Two electrons in a quartic double well, in one dimension

Two electrons (ħ = m = 1) move in the continuum on the whole line, in the potential v(x) = 0.1x⁴ − 0.4x² + 0.1x. They have the softened Coulomb repulsion w(r) = 1/√(r² + 1). E is the lowest singlet, and E′ the lowest triplet.

Bounds, including those on orbital energies and Onsager's cost, are rounded outwards (lower ones down, upper ones up). Gaps and the percentage recovered come from the printed numbers.

Cutting the line at ±5 with Neumann conditions can only lower E, and v ≥ 52.000 outside. With one or two electrons out there, their repulsion dropped and the rest bounded as below, the energy is at least −0.051 + 52.000 = 51.949 or 2 × 52.000 = 104.000. So a lower bound for |x| < 5 holds on the whole line, up to 51.949.

Inside the cuts, orbitals 1 to 3 have energies of at least −0.051, 0.391, 1.254. Dropping w gives E ≥ −2 × 0.051 = −0.102.

Onsager: w is positive definite, so the two electrons with countercharges 0.9 and 0.9 at −1.25 and 0.5 have energy ≥ 0, self-terms included. In place of their repulsion, v gains 0.9w(|x + 1.25|) + 0.9w(|x − 0.5|), at a cost of ½(2 + 0.9² + 0.9²)w(0) + 0.81w(1.75) ≤ 2.212. The new levels inside the cuts give E ≥ 2 × 1.201 − 2.212 = 0.190, recovering 45% of w's effect (about 0.650).

A preliminary trial state gives E ≤ 0.55. Bazley's inequality w ≥ P[P(w + c)⁻¹P]⁻¹P − c holds for any projection P and shift c > 0. If P keeps the orbital products with energy under the cutoff 0.55 + c, all others stay at or above 0.55, and a finite matrix gives the bound. For the orbitals (1,1) alone, ⟨w⟩ ≈ 0.704 would become 1/1.186 − 0.2 ≈ 0.643 at c = 0.2. The cutoff 0.75 keeps (1,1) and (1,2), where 1/(w + 0.2) ≈ [[1.186, −0.116], [−0.116, 1.141]]. From unrounded entries and orbital energies, H becomes [[0.550, 0.087], [0.087, 1.027]], which gives 0.534. The final trial state's main configurations in the first eight orbitals have these uncertified weights.
orbitals | energy | in that matrix's lowest state | in the final trial state
(1,1) | −2 × 0.051 = −0.102 | 0.9699 | 0.9236
(2,2) | 2 × 0.391 = 0.782 | left out | 0.0365
(1,2) | −0.051 + 0.391 = 0.340 | 0.0301 | 0.0297
(1,3) | −0.051 + 1.254 = 1.203 | left out | 0.0094
(2,3) | 0.391 + 1.254 = 1.645 | left out | 0.0004
(3,3) | 2 × 1.254 = 2.508 | left out | 0.0004
all others | – | under 0.0005 | under 0.0005

Rayleigh–Ritz with walls at ±5 gives upper bounds, and gaps are relative to w's effect, 0.650.
c | cutoff | Neumann states | lower | upper | gap | time
0.2 | 0.75 | 2 | 0.534 | 0.592 | 8.9% | 20 ms
2 | 2.55 | 7 | 0.54735 | 0.54793 | 0.089% | 20 ms
7 | 7.55 | 23 | 0.547550 | 0.547567 | 0.0026% | 20 ms
At the fixed cutoff 2.55, c = 0.1 gives 0.54595, c = 1 gives 0.54702, c = 2 gives 0.54735 and c = 2.2 gives only the omitted states' 2.55 − 2.2 = 0.35. Altogether 0.547550 ≤ E ≤ 0.547567.

The same method encloses the other state.
state | bound without w (inside the cuts) | main orbitals and weight | lower | upper | minus E
lowest triplet | 0.340 | (1,2), 99% | 0.774835 | 0.774856 | [0.227268, 0.227306]

Other repulsions give:
w | E | E′ − E
0.1/√(r² + 1) | [−0.03168, −0.03167] | [0.41732, 0.41734]
0.25/√(r² + 1) | [0.07125, 0.07127] | [0.38080, 0.38084]
0.5/√(r² + 1) | [0.23743, 0.23744] | [0.32392, 0.32394]
1.5/√(r² + 1) | [0.82700, 0.82701] | [0.15496, 0.15499]